Which solvable potential comes closest to a Martin-type power law for bottom–charm mesons?

In the continuum in three dimensions, H = −0.4∇² + V(r), in GeV and GeV⁻¹, for a reduced mass of 1.25, with V(r) = 7r^(1/10) − 8. With n radial nodes, bound the levels (n = 0, ℓ = 1), (n = 1, ℓ = 0), (n = 0, ℓ = 2) and (n = 1, ℓ = 1) by pointwise comparison with solvable potentials. Errors, in brackets, are relative to the kinetic energy.

Bounds are rounded outwards (lower ones down, upper ones up). Errors and the gap come from the printed numbers.

Let U be V plus the centrifugal term. If U − W ≥ c everywhere, min–max puts each level above c plus W's level, and U − W ≤ c puts it below. Each c is proved in interval arithmetic, for rounded parameters. Only some of the forms tried are listed. On each side the last is the best, leaving aside any that barely improves on a simpler one. Errors are measured from the middle of the node count's interval.

For n = 0, ℓ = 1, U = 7r^(1/10) − 8 + 0.8/r², and a validated node count gives −0.01560 < E < −0.01559, with a kinetic energy near 0.380.
- The Coulomb form, W = 0.4[s(s − 1)/r² − b/r], has the level 0.4[−b²/(2n + 2s)²]. With s = 2 and b = 3.88: W = 0.8/r² − 1.552/r and U − W ≥ 0.278, tightest at r ≈ 2.1. Adding 0.4[−(3.88/4)²] ≈ −0.3764 gives E ≥ −0.099 (22%).
- The Pöschl–Teller form, W = 0.4[α²s(s − 1)/sinh²(αr) − α²b(b + 1) sech²(αr)], has the level 0.4[−α²(b − s − 2n)²] if b > s + 2n. With α = 0.35, s = 1.72 and b = 4.29: W = 0.0606816/sinh²(0.35r) − 1.1120109 sech²(0.35r) and U − W ≥ 0.2954, tightest at r ≈ 1.3 and 3.0. Adding 0.4[−(0.35·2.57)²] ≈ −0.3236 gives E ≥ −0.029 (3.5%).
- From below, the search found no gain from moving s away from 2 in the Coulomb form.
- The oscillator form, W = 0.4[s(s − 1)/r² + b²r²], has the level 0.4[b(4n + 2s + 1)]. With s = 2 and b = 0.38: W = 0.8/r² + 0.05776r² and U − W ≤ −0.6885, tightest at r ≈ 2.6. Adding 0.4[0.38·5] ≈ 0.7600 gives E ≤ 0.072 (23%).
- The trigonometric Rosen–Morse form, W = 0.4[s(s − 1)α²/sin²(αr) − bα cot(αr)], has the level 0.4[−b²/(2n + 2s)² + α²(n + s)²] inside a wall at π/α. With α = 0.35, s = 2.48 and b = 4.54: W = 0.1798496/sin²(0.35r) − 0.6356 cot(0.35r) and U − W ≤ 0.02748, tightest at r ≈ 1.3 and 3.1. Adding 0.4[0.868² − (4.54/4.96)²] ≈ −0.03376 gives E ≤ −0.0062 (2.5%).
- From above, the search found no gain from moving s away from 2 in the oscillator form.
The gap is 6.0%. This is how far the two best curves lie from U:
r | 0.89 | 1.5 | 2.3 | 3.4 | 4.6
probability inside r | 2% | 15% | 48% | 85% | 98%
Pöschl–Teller, below | 0.0387 | 0.0030 | 0.0056 | 0.0027 | 0.0503
trigonometric Rosen–Morse, above | 0.0392 | 0.0008 | 0.0032 | 0.0012 | 0.0407

For n = 1, ℓ = 0, U = 7r^(1/10) − 8, and a validated node count gives 0.1521 < E < 0.1522, with a kinetic energy near 0.388.
- Coulomb, with s = 1 and b = 3.87: W = −1.548/r and U − W ≥ 0.276, tightest at r ≈ 2.1. Adding 0.4[−(3.87/4)²] ≈ −0.3744 gives E ≥ −0.099 (65%).
- Pöschl–Teller, with α = 0.41, s = 0.83 and b = 4.36: W = −0.009487564/sinh²(0.41r) − 1.571371904 sech²(0.41r) and U − W ≥ 0.2553, tightest at r ≈ 0.46 and 3.6. Adding 0.4[−(0.41·1.53)²] ≈ −0.1574 gives E ≥ 0.097 (14%).
- Oscillator, with s = 1 and b = 0.285: W = 0.03249r² and U − W ≤ −0.4637, tightest at r ≈ 3.5. Adding 0.4[0.285·7] ≈ 0.7980 gives E ≤ 0.335 (47%).
- Trigonometric Rosen–Morse, with α = 0.38, s = 1.52 and b = 3.45: W = 0.045653504/sin²(0.38r) − 0.5244 cot(0.38r) and U − W ≤ 0.0219, tightest at r ≈ 0.65 and 4.1. Adding 0.4[0.9576² − (3.45/5.04)²] ≈ 0.1794 gives E ≤ 0.202 (13%).

For n = 0, ℓ = 2, U = 7r^(1/10) − 8 + 2.4/r², and a validated node count gives 0.27052 < E < 0.27053, with a kinetic energy near 0.394.
- Coulomb, with s = 3 and b = 5.96: W = 2.4/r² − 2.384/r and U − W ≥ 0.6074, tightest at r ≈ 3.1. Adding 0.4[−(5.96/6)²] ≈ −0.3947 gives E ≥ 0.212 (15%).
- Pöschl–Teller, with α = 0.24, s = 2.59 and b = 6.46: W = 0.094881024/sinh²(0.24r) − 1.110334464 sech²(0.24r) and U − W ≥ 0.60962, tightest at r ≈ 2.1 and 4.2. Adding 0.4[−(0.24·3.87)²] ≈ −0.34507 gives E ≥ 0.2645 (1.5%).
- Oscillator, with s = 3 and b = 0.284: W = 2.4/r² + 0.0322624r² and U − W ≤ −0.4609, tightest at r ≈ 3.5. Adding 0.4[0.284·7] ≈ 0.7952 gives E ≤ 0.335 (16%).
- Trigonometric Rosen–Morse, with α = 0.24, s = 3.67 and b = 6.92: W = 0.225766656/sin²(0.24r) − 0.66432 cot(0.24r) and U − W ≤ 0.31986, tightest at r ≈ 2.1 and 4.2. Adding 0.4[0.8808² − (6.92/7.34)²] ≈ −0.04521 gives E ≤ 0.2747 (1.1%).

For n = 1, ℓ = 1, U = 7r^(1/10) − 8 + 0.8/r², and a validated node count gives 0.3869 < E < 0.3870, with a kinetic energy near 0.399.
- Coulomb, with s = 2 and b = 5.96: W = 0.8/r² − 2.384/r and U − W ≥ 0.6074, tightest at r ≈ 3.1. Adding 0.4[−(5.96/6)²] ≈ −0.3947 gives E ≥ 0.212 (44%).
- Pöschl–Teller, with α = 0.25, s = 1.65 and b = 6.83: W = 0.0268125/sinh²(0.25r) − 1.3369725 sech²(0.25r) and U − W ≥ 0.6185, tightest at r ≈ 1.2 and 5.0. Adding 0.4[−(0.25·3.18)²] ≈ −0.2528 gives E ≥ 0.365 (5.5%).
- Oscillator, with s = 2 and b = 0.223: W = 0.8/r² + 0.0198916r² and U − W ≤ −0.2666, tightest at r ≈ 4.5. Adding 0.4[0.223·9] ≈ 0.8028 gives E ≤ 0.537 (38%).
- Trigonometric Rosen–Morse, with α = 0.26, s = 2.66 and b = 5.81: W = 0.119397824/sin²(0.26r) − 0.60424 cot(0.26r) and U − W ≤ 0.2936, tightest at r ≈ 1.3 and 5.0. Adding 0.4[0.9516² − (5.81/7.32)²] ≈ 0.1102 gives E ≤ 0.404 (4.3%).

By these comparisons, the step from (n = 0, ℓ = 1) up to (n = 1, ℓ = 0) is between 0.10 and 0.24, which proves their order.